20 spin-polarized electrons on Haldane's sphere at 2l = 31 with softened Coulomb repulsion in the n = 1 level

N = 20 spin-polarized electrons share the 32 orbitals of one Landau level on a sphere, a finite shell with l = 31/2. That is one flux quantum above the value 2l = (3/2) N of the conjugate Laughlin ν = 2/3 state. With n_m the number of pairs of angular momentum 2l − m (m odd), and Haldane's pseudopotentials V_m as coefficients,
H = 0.2456 n₁ + 0.2174 n₃ + 0.1961 n₅ + 0.1801 n₇ + 0.1679 n₉ + 0.1585 n₁₁ + 0.1511 n₁₃ + 0.1452 n₁₅ + 0.1405 n₁₇ + 0.1368 n₁₉ + 0.1338 n₂₁ + 0.1315 n₂₃ + 0.1297 n₂₅ + 0.1285 n₂₇ + 0.1277 n₂₉ + 0.1273 n₃₁.
These are the rounded values for 1/√(r² + 9) (in units of e²/εℓ) in the n = 1 Landau level, with r the chord in magnetic lengths ℓ and radius √(29/2). There is no neutralizing background. Bound the ground-state energy E.

Bounds are rounded outwards (lower ones down, upper ones up), and the certificate's constant down. Gaps come from the printed numbers.

The 16 numbers n_m ≥ 0 sum to 190. Spread evenly over the pair states they give 33.394, the mean energy of all 2.2×10⁸ states. The occupations 00111111111100000000111111111100 of the L_z orbitals give E ≤ 33.108. An unrestricted determinant (0.9 s) gives E ≤ 33.087. Gaps to the best upper bound are given as shares of the 0.307 gained below that mean.

Minimizing ⟨H⟩ over mean n_m, under conditions that every state obeys, bounds E from below. The rank-k density multipole has the square G_k = 20 + 2 Σ R_k(m) n_m ≥ 0, where the 6j symbol in R_k(m) = 32(−1)^m{31/2 31/2 31−m; 31/2 31/2 k} makes it a polynomial in x = (31 − m)(32 − m)/511.5 − 1: R₁ = x, R₂ = (1023 x² + 2 x − 341)/680. The twelve holes form h_m = n_m − (1/4) w_m ≥ 0 pairs in a channel of w_m states, so n₁ ≥ 61/4, n₃ ≥ 57/4, n₅ ≥ 53/4 and so on.
With G₁ alone, the minimum 31.456 has n₉ ≈ 142.67 and n₁₁ ≈ 47.33, where R₁ ≈ −0.011, −0.179 and G₁ = 0. Dually, with rounded multipliers, every V_m ≥ 0.1684 + 0.0559 R₁, and Σ R_k n_m ≥ −10, so E ≥ 190·0.1684 − 10·0.0559 ≥ 31.437.
With G₁ and G₂ alone, the minimum 32.688 has n₅ ≈ 56.86, n₇ ≈ 86.92 and n₃₁ ≈ 46.22, where R₂ ≈ −0.292, −0.456, 1.000 and G₁ = G₂ = 0. Dually, again with rounded multipliers, every V_m ≥ 0.1764 + 0.0662 R₁ + 0.0171 R₂, so E ≥ 190·0.1764 − 10·0.0833 ≥ 32.683.
With G₁, …, G₃ alone, the minimum 33.007 has n₃ ≈ 41.90, n₅ ≈ 56.76, n₁₇ ≈ 81.52 and n₂₁ ≈ 9.81, where R₃ ≈ −0.374, −0.435, 0.376, −0.028 and G₁ = G₂ = G₃ = 0.
With G₁, …, G₄ alone, the minimum 33.025 has n₁ ≈ 23.10, n₅ ≈ 36.65, n₇ ≈ 50.66, n₁₇ ≈ 68.88 and n₃₁ ≈ 10.71, where R₄ ≈ −0.155, −0.076, 0.261, −0.400, 1.000 and G₁ = G₂ = G₃ = G₄ = 0.
Each row gives the bound, and the multipole that its minimum violates most, both from unrounded n_m.
conditions | E ≥ | gap | worst multipole | time
G_k, k ≤ 1 | 31.456 | 531% | G₂ = −166 | <1 ms
G_k, k ≤ 2 | 32.688 | 130% | G₃ = −166 | <1 ms
G_k, k ≤ 3 | 33.007 | 26% | G₄ = −94 | 1 ms
G_k, k ≤ 4 | 33.025 | 20% | G₇ = −100 | 2 ms
G_k, k ≤ 5 | 33.025 | 20% | G₇ = −100 | 2 ms
G_k, k ≤ 6 | 33.025 | 20% | G₇ = −100 | 2 ms
G_k, k ≤ 8 | 33.027 | 20% | G₉ = −29 | 3 ms
G_k, k ≤ 10 | 33.027 | 20% | G₁₄ = −27 | 5 ms
G_k, k ≤ 12 | 33.027 | 20% | G₁₄ = −27 | 6 ms
G_k, k ≤ 16 | 33.028 | 19% | G₂₂ = −16 | 9 ms
G_k, k ≤ 20 | 33.028 | 19% | G₂₂ = −6.3 | 10 ms
G_k, k ≤ 28 | 33.028 | 19% | G₂₉ = −2.7 | 40 ms
G_k, k ≤ 31 | 33.028 | 19% | all ≥ 0 | 20 ms
all G_k, holes | 33.029 | 19% | all ≥ 0 | 30 ms
Onsager's choice, subtracting the potential's own multipole expansion, gives 33.021 (gap 21%).

A rounded certificate for the full linear program subtracts
0.03406 G₁ + 0.01033 G₂ + 0.00223 G₃ + 0.0002 G₄ + 0.00003 G₇ + 0.00005 G₁₆ + 0.00004 G₁₇ + 0.00003 h₃ + 0.00006 h₁₁ + 0.00003 h₁₃ + 0.00002 h₂₃ + 0.00013 h₂₇ + 0.00014 h₂₉ + 0.00008 h₃₁
from H, leaving the constant −0.936908 and pair energies ≥ 0.178766. So E ≥ 190·0.178766 − 0.936908 ≥ 33.028. The best trial state's excess of 0.059 over that sits, by unrounded values, in G₁ (43%), G₂ (36%) and G₃ (14%), with the other 7% in smaller terms. The unrounded certificate, which isn't printed, proves the stronger 33.029.

For cubic O, O†O + OO† has no three-body part, so it constrains the n_m too. Its positivity for O = a†a†a† (T1: 42 blocks up to 5×5, 0.1 s) leaves the bound as it is. Adding O = a†a†a (T2: 46 blocks up to 16×16, 0.3 s) gives 33.036 (gap 17%). In all, 33.036 ≤ E ≤ 33.087, with the lower bound from the run with T2, whose own certificate isn't printed.

The mean n_m for m ≤ 19 at each optimum, and the structure factor from all the unrounded n_m (uncertified):
m | x | spread evenly | linear program | + T1, T2 | best trial
1 | 0.82 | 23.37 | 18.46 | 16.61 | 18.14
3 | 0.59 | 21.83 | 14.25 | 24.06 | 23.24
5 | 0.37 | 20.30 | 36.43 | 23.30 | 23.09
7 | 0.17 | 18.77 | 17.40 | 19.99 | 19.12
9 | −0.01 | 17.24 | 18.61 | 16.95 | 16.26
11 | −0.18 | 15.71 | 10.25 | 14.86 | 15.02
13 | −0.33 | 14.17 | 9.25 | 13.62 | 14.47
15 | −0.47 | 12.64 | 12.91 | 12.75 | 13.50
17 | −0.59 | 11.11 | 15.11 | 11.71 | 11.73
19 | −0.70 | 9.58 | 11.41 | 10.27 | 9.82
G_k/20 for k = 1, …, 12, linear program: 0, 0, 0, 0, 1.81, 0.81, 0, 0.21, 0.12, 0.45, 1.03, 1.19.
+ T1, T2: 0.00, 0.01, 0.05, 0.28, 0.85, 0.78, 0.69, 0.63, 0.57, 0.50, 0.45, 0.40.
Best trial: 0.04, 0.10, 0.19, 0.27, 0.68, 0.79, 0.62, 0.49, 0.53, 0.49, 0.45, 0.43.

Adding ⟨H⟩ ≤ 33.087 and extremizing each quantity proves that every ground state has 15.25 ≤ ⟨n₁⟩ ≤ 24.30, 14.28 ≤ ⟨n₃⟩ ≤ 31.21, 1.51 ≤ ⟨G₆⟩ ≤ 34.83 and G₁ ≤ 1.49. As L(L + 1) = 255.75 G₁, its angular momentum is L ≤ 19, out of a possible 120.